A Delsarte–Yudin test of an eigenspace embedding of the block graph of a Steiner system S(2, 3, 13) with all antipodes as a ground state of 1/r on S¹²

N = 52 classical particles lie on the unit sphere in ℝ¹³, and r is the chord between two. The energy E sums 1/r over all 1326 pairs, and E₀ is its minimum. The candidate is the vertices of the block graph of a Steiner system S(2, 3, 13), which is distance-regular with intersection array {15, 6; 1, 9}, projected on the eigenspace −3 of its adjacency matrix and normalized, together with their negatives.

Bounds are rounded outwards (lower ones down, upper ones up). Unlike other decimals, differences from a bound (also as percentages) use its printed value.

A vertex has 15, 10 others at graph distances 1, 2. The eigenvalue equation for the inner products t_i at distance i reads 15t₁ = −3, 1 + 8t₁ + 6t₂ = −3t₁, so they are −1/5, 1/5. Their squares sum to 2 over all vertices, which confirms the dimension 26/2 = 13. The negatives repeat each count with the opposite sign.

With t = x·y = 1 − r²/2, a pair has f(t) = 1/(2 − 2t)^(1/2). The zonal polynomials of S¹² are P₁ = t, P₂ = (13t² − 1)/12, P₃ = (5t³ − t)/4, P₄ = (85t⁴ − 30t² + 1)/56, … Decimals are calculated from unrounded values, and then rounded.
t | partners n | f | P₂ | P₃ | P₄
−1 | 1 | 0.5 | 1 | −1 | 1
−1/5 | 25 | 0.6454972 | −1/25 | 1/25 | −1/875
1/5 | 25 | 0.7905694 | −1/25 | −1/25 | −1/875
So E/N = ½ Σ n f = 18.20083. The candidate's structure factors S_k = 1 + Σ n P_k are S₁ = 0, S₂ = 0, S₃ = 0, S₄ = 68/35, so it's a 3-design. Any configuration's S_k are sums of squares, and for h = Σ c_k P_k,
2E/N = 52c₀ − h(1) + Σ n (f − h) + Σ_(k≥1) c_k S_k.
A bound needs h ≤ f and c₁, c₂, … ≥ 0.

Interpolating f at its own −1, −1/5, −1/5, 1/5, 1/5 gives Newton coefficients 0.5, 0.1818715, 0.1088571, 0.1045427, 0.1092463, and h = 0.729608 + 0.4003826 P₁ + 0.2873111 P₂ + 0.1885105 P₃ + 0.07197401 P₄. It proves E₀/N ≥ 18.1309, and misses the candidate by (c₄S₄)/2 ≈ 0.0699.

In an ideal 3-design, the 51 partners would have Σt = −1, Σt² = 3, Σt³ = −1. Gauss quadrature puts them at the roots of 19t² + 6t − 1, that is at −0.4364, 0.1206, with weights 12.84, 38.16. Let h touch f nearby. The divided differences of f at −3/7, −3/7, 1/7, 1/7 are
order 0: 0.591608, 0.591608, 0.7637626, 0.7637626
order 1: 0.2070628, 0.3012706, 0.4455282
order 2: 0.1648637, 0.2524508
order 3: 0.1532774
Newton's products expand as
t + 3/7 = 3/7 + P₁
(t + 3/7)² = 166/637 + (6/7) P₁ + (12/13) P₂
(t + 3/7)²(t − 1/7) = 128/4459 + (64/245) P₁ + (60/91) P₂ + (4/5) P₃
So h = 0.7277121 + 0.3884143 P₁ + 0.2532439 P₂ + 0.1226219 P₃. The slack f − h = (t + 3/7)²(t − 1/7)² f⁽⁴⁾(ξ)/24 is nonnegative, like every derivative of f. Hence E₀/N ≥ (52c₀ − h(1))/2 ≈ (52 × 0.7277121 − 1.491992)/2, and
18.1745 ≤ E₀/N ≤ 18.2009.

These bounds differ by 0.0264, which is 5.8% of the 0.455 saved over random positions. Of the slack, 57.2% comes from t = −1, 32.9% from t = −1/5 and 9.9% from t = 1/5. The candidate is not a ground state: numerical descent reaches a verified E/N ≤ 18.1796, which is below the candidate's E/N by 0.0212, or 80% of the gap. So 18.1745 ≤ E₀/N ≤ 18.1796.

Lower degrees give 17.85 (degree 1, contacts at −0.02) and 18.07 (degree 2, contacts at −1, 0.04).